Casimir bounds for spins 1/2 and 1 on a ring of 8

Sites 1, 5 have spin s = 1/2; sites 2, 3, 4, 6, 7, 8 have spin s = 1. H = Σ J Sᵢ·Sⱼ over 8 bonds:
J = 1 on 1–2, 1–8, 2–3, 3–4, 4–5, 5–6, 6–7, 7–8
Bound E₀, the lowest of its 2916 energies, by splitting H into solvable pieces.

Bounds are rounded outwards (lower ones down, upper ones up). Gaps, the slack and its shares come from the printed numbers.

If H is a sum of pieces, E₀ is at least the sum of their lowest eigenvalues. S(A) sums the spins on the sites A, so S(A)² = Σ s(s+1) + 2Σ Sᵢ·Sⱼ. Two such spins of sizes a and b, coupled to c (written a ⊗ b → c), have S(A)·S(B) = [c(c+1) − a(a+1) − b(b+1)]/2. Images are under the 4 symmetries generated by (1 5)(2 4)(6 8) and (1 5)(2 6)(3 7)(4 8).

Minimizing each bond, E₀ ≥ −4×(1/2)×(1 + 1) − 4×1×(1 + 1) = −12. That would need S₃·S(2,4) = −2×2 = −4, below its minimum −3.

A star is a site with some of its neighbours. A linear program shares the couplings among stars:
  S₁·S(2,8) ≥ −(1/2)×(2 + 1) = −1.5; likewise S₅·S(4,6)
  S₃·S(2,4) ≥ −1×(2 + 1) = −3; likewise S₇·S(6,8)
So E₀ ≥ −2×1.5 − 2×3 = −9.

Any state's mean energy bounds E₀ from above. A collinear state with 2, 4, 6, 8 down satisfies every bond and gives −4×1 − 4×0.5 = −6. In a coupled state Sᵢ acts as gᵢS(A) (projection theorem), with g = 1 at first. Joining A to B adds the energy K times the product S(A)·S(B), where K = Σ J gᵢgⱼ over the bonds between them:
  Align S(1,5) to 1: g = 1/2.
  Align S(2,4) to 2: g = 1/2.
  Align S(6,8) to 2: g = 1/2.
  S(2,4) with S₃, 2 ⊗ 1 → 1: product (2 − 6 − 2)/2 = −3, K = 2×1×(1/2) = 1, energy −3; g scales by (6 − 3)/2 = 3/2 and −1/2.
  S(6,8) with S₇, 2 ⊗ 1 → 1: product (2 − 6 − 2)/2 = −3, K = 2×1×(1/2) = 1, energy −3; g scales by (6 − 3)/2 = 3/2 and −1/2.
  S(2,3,4) with S(6,7,8), 1 ⊗ 1 → 2: product (6 − 2 − 2)/2 = 1, K = 0, energy 0; g scales by 1/2 and 1/2.
  S(1,5) with S(2,3,4,6,7,8), 1 ⊗ 2 → 1: product (2 − 2 − 6)/2 = −3, K = 4×1×(3/8)×(1/2) = 0.75, energy −2.25.
So E₀ ≤ −2×3 − 2.25 = −8.25, with S = 1.

method | certified E₀ | relative gap to −8.6428
8 bonds | ≥ −12.0000 | 39%
+ 8 stars | ≥ −9.0000 | 4.1%
+ mixtures of S(A)², S(B)², S(A)·S(B) (<0.1 s) | ≥ −9.0000 | 4.1%
SDP, ⟨O†O⟩ ≥ 0 for O linear in the spins (10 moments, <0.1 s) | ≥ −12.8990 | 49%
SDP, O quadratic (112 moments, <0.1 s) | ≥ −8.7221 | 0.92%
collinear | ≤ −6.0000 | 31%
coupled | ≤ −8.2500 | 4.5%
diagonalization (blocks ≤ 145, <0.1 s) | −8.6429 to −8.6428 | 0

Uncertified ⟨Sᵢ·Sⱼ⟩, averaged over images, in the ground state (coupled state in brackets): −0.700 (−0.563) on 1–2, −1.461 (−1.500) on 2–3. The last split's slack, −8.6428 + 9 = 0.3572, divides among its pieces by how far their means in that state (from unrounded correlations) exceed their minima:
piece | mean | minimum | share with images
S₁·S(2,8) | −1.399 | −1.5 | 57%
S₃·S(2,4) | −2.922 | −3 | 44%
Rounding makes the shares total 101%.

Diagonalization finds S = 1 for the ground state. It puts other total spins, led by 0, above −7.8103, so at least 0.8325 higher.